Casimir bounds for a Heisenberg magnet in a field on an infinite decorated chain of three sites per cell

Site i has spin sᵢ and spin vector Sᵢ (ħ = 1). H is the sum of h over all shifts of the site numbers by multiples of 3. Enclose the ground-state energy per cell, e₀, for
  h = S₁·S₃ + S₂·S₃ + S₂·S₄ + 2S₂·S₅ + S₂·S₆ − 6(S₁ᶻ + S₂ᶻ + S₃ᶻ), with spin 2 on site 1; 1 on site 2; 3/2 on site 3

Bounds are rounded outwards (lower ones down, upper ones up). Percentages come from the rounded numbers as printed.

Giving each term its own lowest eigenvalue, e₀ ≥ −87/2. Larger blocks can do better, and the addition of angular momenta solves some of them. Translates of a term count as the same term.

If the spins of two groups of sites add up to p ≥ q, the scalar product of their spin vectors is at least −q(p + 1). Two groups of sites whose spins add up to p and q have, at total spin S, a scalar product of at least [S(S+1) − p(p+1) − q(q+1)]/2. When a block's field μ equals one of its allowed values of S, S(S+1)/2 − μS is least there. Allowing single bonds to take shares of the field, write h as the sum of the left sides in
  S₄·S₂ − 3(S₂ + S₄)ᶻ ≥ (12 − 6 − 2)/2 − 9 = −7
  (1/2)[S₁·S₃ − (5/2)(S₁ + S₃)ᶻ] ≥ (1/2)[(35/4 − 6 − 15/4)/2 − 25/4] = −27/8
  (1/2)[S₁·S₃ − (7/2)(S₁ + S₃)ᶻ] ≥ (1/2)[(63/4 − 6 − 15/4)/2 − 49/4] = −37/8
  2S₅·S₂ ≥ −2·1·2 = −4
  S₂·S₃ − (3/2)(S₂ + S₃)ᶻ ≥ (15/4 − 2 − 15/4)/2 − 9/4 = −13/4
  S₂·S₆ − (3/2)(S₂ + S₆)ᶻ ≥ −13/4
The shared terms add up: −1·3 − (1/2)·(5/2) − (1/2)·(7/2) = −6 for S₁ᶻ; −1·3 − 1·(3/2) − 1·(3/2) = −6 for S₂ᶻ; 1/2 + 1/2 = 1 for S₁·S₃; −(1/2)·(5/2) − (1/2)·(7/2) − 1·(3/2) − 1·(3/2) = −6 for S₃ᶻ. So e₀ ≥ −51/2 = −25.5.

Allowing stars (a site with some of its neighbours), write h as the sum of the left sides in
  (1/2)[S₄·S₂ − 2(S₂ + S₄)ᶻ] ≥ (1/2)[(6 − 6 − 2)/2 − 4] = −5/2
  (1/2)[S₄·S₂ − 3(S₂ + S₄)ᶻ] ≥ (1/2)[(12 − 6 − 2)/2 − 9] = −7/2
  S₁·S₃ − (7/2)(S₁ + S₃)ᶻ ≥ (63/4 − 6 − 15/4)/2 − 49/4 = −37/4
  (1/2)[S₅·S₂ − (S₂ + S₅)ᶻ] ≥ (1/2)[(2 − 2·2)/2 − 1] = −1
  (5/6)[S₂·S₃ − (3/2)(S₂ + S₃)ᶻ] ≥ (5/6)[(15/4 − 2 − 15/4)/2 − 9/4] = −65/24
  (5/6)[S₂·S₆ − (3/2)(S₂ + S₆)ᶻ] ≥ −65/24
  (7/12)S₅·(S₂ + S₈) ≥ −(7/12)·1·3 = −7/4
  (1/6)S₅·(S₂ + S₆ + S₈ + S₉) ≥ −(1/6)·1·6 = −1
Here 1/2 + 1/2 = 1 for S₂·S₄; −(1/2)·2 − (1/2)·3 − 1·(7/2) = −6 for S₁ᶻ; −(1/2)·2 − (1/2)·3 − (1/2)·2 − (5/6)·(3/2) − (5/6)·(3/2) = −6 for S₂ᶻ; −1·(7/2) − (5/6)·(3/2) − (5/6)·(3/2) = −6 for S₃ᶻ; 1/2 + (7/12)·2 + (1/6)·2 = 2 for S₂·S₅; 5/6 + 1/6 = 1 for S₂·S₃, S₂·S₆. So e₀ ≥ −293/12 ≥ −24.4167.

Over all pairs of a group with total spin S, Σ Sᵢ·Sⱼ = [S(S+1) − Σ sᵢ(sᵢ+1)]/2. Allowing fully connected groups, write h as the sum of the left sides in
  (1/3)(−S₁ᶻ) ≥ −2/3
  (1/3)[S₄·S₂ − 3(S₂ + S₄)ᶻ] ≥ (1/3)[(12 − 6 − 2)/2 − 9] = −7/3
  (2/3)[S₁·S₃ − (7/2)(S₁ + S₃)ᶻ] ≥ (2/3)[(63/4 − 6 − 15/4)/2 − 49/4] = −37/6
  (2/3)S₅·(S₂ + S₈) ≥ −(2/3)·1·3 = −2
  (1/3)[S₂·(S₃ + S₄) − (7/2)(S₂ + S₃ + S₄)ᶻ] ≥ (1/3)[(63/4 − 2 − 63/4)/2 − 49/4] = −53/12
  (1/3)[S₂·S₄ + S₂·S₆ + S₄·S₆ − (7/2)(S₂ + S₄ + S₆)ᶻ] ≥ (1/3)[(63/4 − 2 − 6 − 15/4)/2 − 49/4] = −41/12
  (1/3)[S₂·S₅ + S₂·S₆ + S₅·S₆ − (3/2)(S₂ + S₅ + S₆)ᶻ] ≥ (1/3)[(15/4 − 2·2 − 15/4)/2 − 9/4] = −17/12
  (1/3)[S₂·S₅ + S₂·S₆ + S₅·S₆ − (5/2)(S₂ + S₅ + S₆)ᶻ] ≥ (1/3)[(35/4 − 2·2 − 15/4)/2 − 25/4] = −23/12
Here −1/3 − (1/3)·3 − (2/3)·(7/2) − (1/3)·(7/2) − (1/3)·(7/2) = −6 for S₁ᶻ; 1/3 + 1/3 + 1/3 = 1 for S₂·S₄, S₂·S₃, S₂·S₆; −(1/3)·3 − (1/3)·(7/2) − (1/3)·(7/2) − (1/3)·3 − (1/3)·5 = −6 for S₂ᶻ; 2/3 + 1/3 = 1 for S₁·S₃; −(2/3)·(7/2) − (1/3)·(7/2) − (1/3)·(7/2) − (1/3)·(3/2) − (1/3)·(5/2) = −6 for S₃ᶻ; (2/3)·2 + 1/3 + 1/3 = 2 for S₂·S₅. So e₀ ≥ −67/3 ≥ −22.3334. Allowing bipartite blocks (two groups with every bond between them) gains nothing.

For an upper bound, take the state, repeated every six sites, with
  S₃ + S₄ + S₅ (spin 9/2) and S₂ coupled to spin 7/2 up, with scalar product −11/2 and ⟨S₂ᶻ⟩ = −7/9, ⟨S₃ᶻ⟩ = 77/54, ⟨S₄ᶻ⟩ = 154/81, ⟨S₅ᶻ⟩ = 77/81
  S₁ᶻ = 2, S₆ᶻ = 3/2
In a group of sites at its largest spin p, Sᵢ acts as sᵢ/p times the group's spin, and an inner bond gives sᵢsⱼ. The moments follow from a rule: if spins p and q are coupled to total spin S with Sᶻ = S, the first has the mean z component [S(S+1) + p(p+1) − q(q+1)]/(2S + 2). A bond between separate factors of the state gives ⟨Sᵢᶻ⟩⟨Sⱼᶻ⟩. Two cells give e₀ ≤ [2·(77/54) − 11/6 − 22/9 + 2·(−11/9) + (−7/9)·(3/2) + (154/81)·(3/2) + (77/81)·(3/2) + (77/81)·2 + 2·(77/81)·(−7/9) + (77/81)·(77/54) − 6·7]/2 ≤ −20.4906.

Hence −22.3334 ≤ e₀ ≤ −20.4906, a gap of 9.0% of the trial energy's depth below the spectrum's mean (at 0).